Barta and Temple with polynomials for a Coulomb-plus-quadratic potential in a ball

(a) A particle in the unit ball, with ψ = 0 on the boundary, has H = −∇² + V with V = 12r² − 4/r (ħ²/2m = 1). E₀ is its lowest energy with angular momentum ℓ = 2. Enclose E₀.
(b) As in (a), with V = 12r² − 6/r.

Bounds are rounded outwards (lower ones down, upper ones up), the second level without V is rounded down, and energy variances are rounded up. Gaps and percentages come from the rounded numbers as printed.

(a) Writing ψ = r²Yf(r), with Y a spherical harmonic, makes f a radial function in 7 dimensions, with ∇²f = f″ + 6f′/r and weight r⁶.

If f > 0 inside, Barta's inequality gives E₀ ≥ inf U, where U = Hf/f.

For f = (1 − r)(1 − 3r/4) = 1 − 7r/4 + 3r²/4, Hf = 13/(2r) − 7/2 − 3r + 12r² − 21r³ + 9r⁴, and
  r(4 − 3r)(U − 57/2) = 26 − 102r + 171r²/2 + 48r³ − 36r⁴ = (r − 1/2)²[(1 − r)(24 + 36r) + 78] + (9/2)(r − 1/3)² ≥ 0
so E₀ ≥ 57/2 = 28.5.

For f = (1 − r)(1 − 7r/6 + r²/3) = 1 − 13r/6 + 3r²/2 − r³/3, Hf = 9/r − 37/3 + 2r + 40r²/3 − 26r³ + 18r⁴ − 4r⁵, and
  r(2 − r)(3 − 2r)(U − 30) = 54 − 200r + 202r² + 12r³ − 84r⁴ + 24r⁵ = (r − 5/8)²[24r(r − 9/8)² + (134 − 381r/4)] + 8(r − 9/20)² + 29/800 + 107r/2560 ≥ 0
so E₀ ≥ 30.

Without V the second level of this sector is j² > 82, with j the second zero of the Bessel function of order 5/2. As for hydrogen, −(1/12)∇² − 4/r ≥ −(2/3)²/(1/12) = −16/3, which leaves 11/12 of the kinetic energy. As
  V + 4/r = 12r² ≥ 0
H's second level is E₁ ≥ 451/6 − 16/3 > 69 = ρ. If E₁ ≥ ρ, then (H − E₀)(H − ρ) ≥ 0, so a state of mean energy η < ρ and variance σ² gives Temple's bounds η − σ²/(ρ − η) ≤ E₀ ≤ η.

For f = 1 − 7r/4 + 3r²/4, (H − 32)f = 13/(2r) − 71/2 + 53r − 12r² − 21r³ + 9r⁴. Averaging over the normalized measure, ⟨rⁿ⟩ = 7/(n + 7). Then
  ‖f‖² = ⟨1 − 7r/2 + 73r²/16 − 21r³/8 + 9r⁴/16⟩ = 1 − 49/16 + 511/144 − 147/80 + 63/176 = 13/1980
  (f, (H − 32)f) = ⟨13/(2r) − 375/8 + 120r − 1051r²/8 + 159r³/4 + 147r⁴/4 − 63r⁵/2 + 27r⁶/4⟩ = 91/12 − 375/8 + 105 − 7357/72 + 1113/40 + 1029/44 − 147/8 + 189/52 = −8/6435
  ‖(H − 32)f‖² = ⟨169/(4r²) − 923/(2r) + 7797/4 − 3919r + 3388r² + 336r³ − 2721r⁴ + 1458r⁵ + 225r⁶ − 378r⁷ + 81r⁸⟩ = 1183/20 − 6461/12 + 7797/4 − 27433/8 + 23716/9 + 1176/5 − 19047/11 + 1701/2 + 1575/13 − 189 + 189/5 = 4007/51480
so η = 32 + (−8/6435)/(13/1980) = 5376/169 and σ² = (4007/51480)/(13/1980) − (32/169)² < 11.9. Thus E₀ ≥ 5376/169 − 11.9/(69 − 5376/169) > 31.49.

So 31.49 ≤ E₀ ≤ 31.82, a gap of 0.99% of the kinetic energy (33.5). Numerically (uncertified) E₀ ≈ 31.649. On the same scale the lower bounds 28.50, 30.00 and 31.49 miss it by 9.4%, 4.9% and 0.47%, and the upper by 0.51%.

(b) For f = (1 − r)(1 − 3r/4) = 1 − 7r/4 + 3r²/4, Hf = 9/(2r) − 9r/2 + 12r² − 21r³ + 9r⁴, and
  r(4 − 3r)(U − 24) = 18 − 78r + 72r² + 48r³ − 36r⁴ = (r − 1/2)²[(1 − r)(24 + 36r) + 21] + 48(r − 3/8)² ≥ 0
so E₀ ≥ 24.

For f = (1 − r)(1 − 4r/3 + 7r²/15) = 1 − 7r/3 + 9r²/5 − 7r³/15, Hf = 8/r − 56/5 + 2r/5 + 74r²/5 − 28r³ + 108r⁴/5 − 28r⁵/5, and
  r(15 − 20r + 7r²)(U − 27) = 120 − 453r + 498r² − 9r³ − 240r⁴ + 84r⁵ = (1 − r)[(r − 2/3)²[(1 − r)(40 + 84r) + 213] + 8(r − 137/144)² + 815/2592] ≥ 0
so E₀ ≥ 27.

As for hydrogen, −(1/8)∇² − 6/r ≥ −1²/(1/8) = −8, which leaves 7/8 of the kinetic energy. As
  V + 6/r = 12r² ≥ 0
H's second level is E₁ ≥ 287/4 − 8 > 63 = ρ.

For f = 1 − 7r/4 + 3r²/4, (H − 28)f = 9/(2r) − 28 + 89r/2 − 9r² − 21r³ + 9r⁴. Averaging over the normalized measure, ⟨rⁿ⟩ = 7/(n + 7). Then
  ‖f‖² = ⟨1 − 7r/2 + 73r²/16 − 21r³/8 + 9r⁴/16⟩ = 1 − 49/16 + 511/144 − 147/80 + 63/176 = 13/1980
  (f, (H − 28)f) = ⟨9/(2r) − 287/8 + 775r/8 − 863r²/8 + 225r³/8 + 39r⁴ − 63r⁵/2 + 27r⁶/4⟩ = 21/4 − 287/8 + 5425/64 − 6041/72 + 315/16 + 273/11 − 147/8 + 189/52 = 259/82368
  ‖(H − 28)f‖² = ⟨81/(4r²) − 252/r + 2369/2 − 2573r + 9181r²/4 + 456r³ − 2292r⁴ + 1179r⁵ + 279r⁶ − 378r⁷ + 81r⁸⟩ = 567/20 − 294 + 2369/2 − 18011/8 + 64267/36 + 1596/5 − 16044/11 + 2751/4 + 1953/13 − 189 + 189/5 = 5393/51480
so η = 28 + (259/82368)/(13/1980) = 77007/2704 and σ² = (5393/51480)/(13/1980) − (1295/2704)² < 15.8. Thus E₀ ≥ 77007/2704 − 15.8/(63 − 77007/2704) > 28.02.

So 28.02 ≤ E₀ ≤ 28.48, a gap of 1.4% of the kinetic energy (33.7). Numerically (uncertified) E₀ ≈ 28.220. On the same scale the lower bounds 24.00, 27.00 and 28.02 miss it by 13%, 3.6% and 0.59%, and the upper by 0.77%.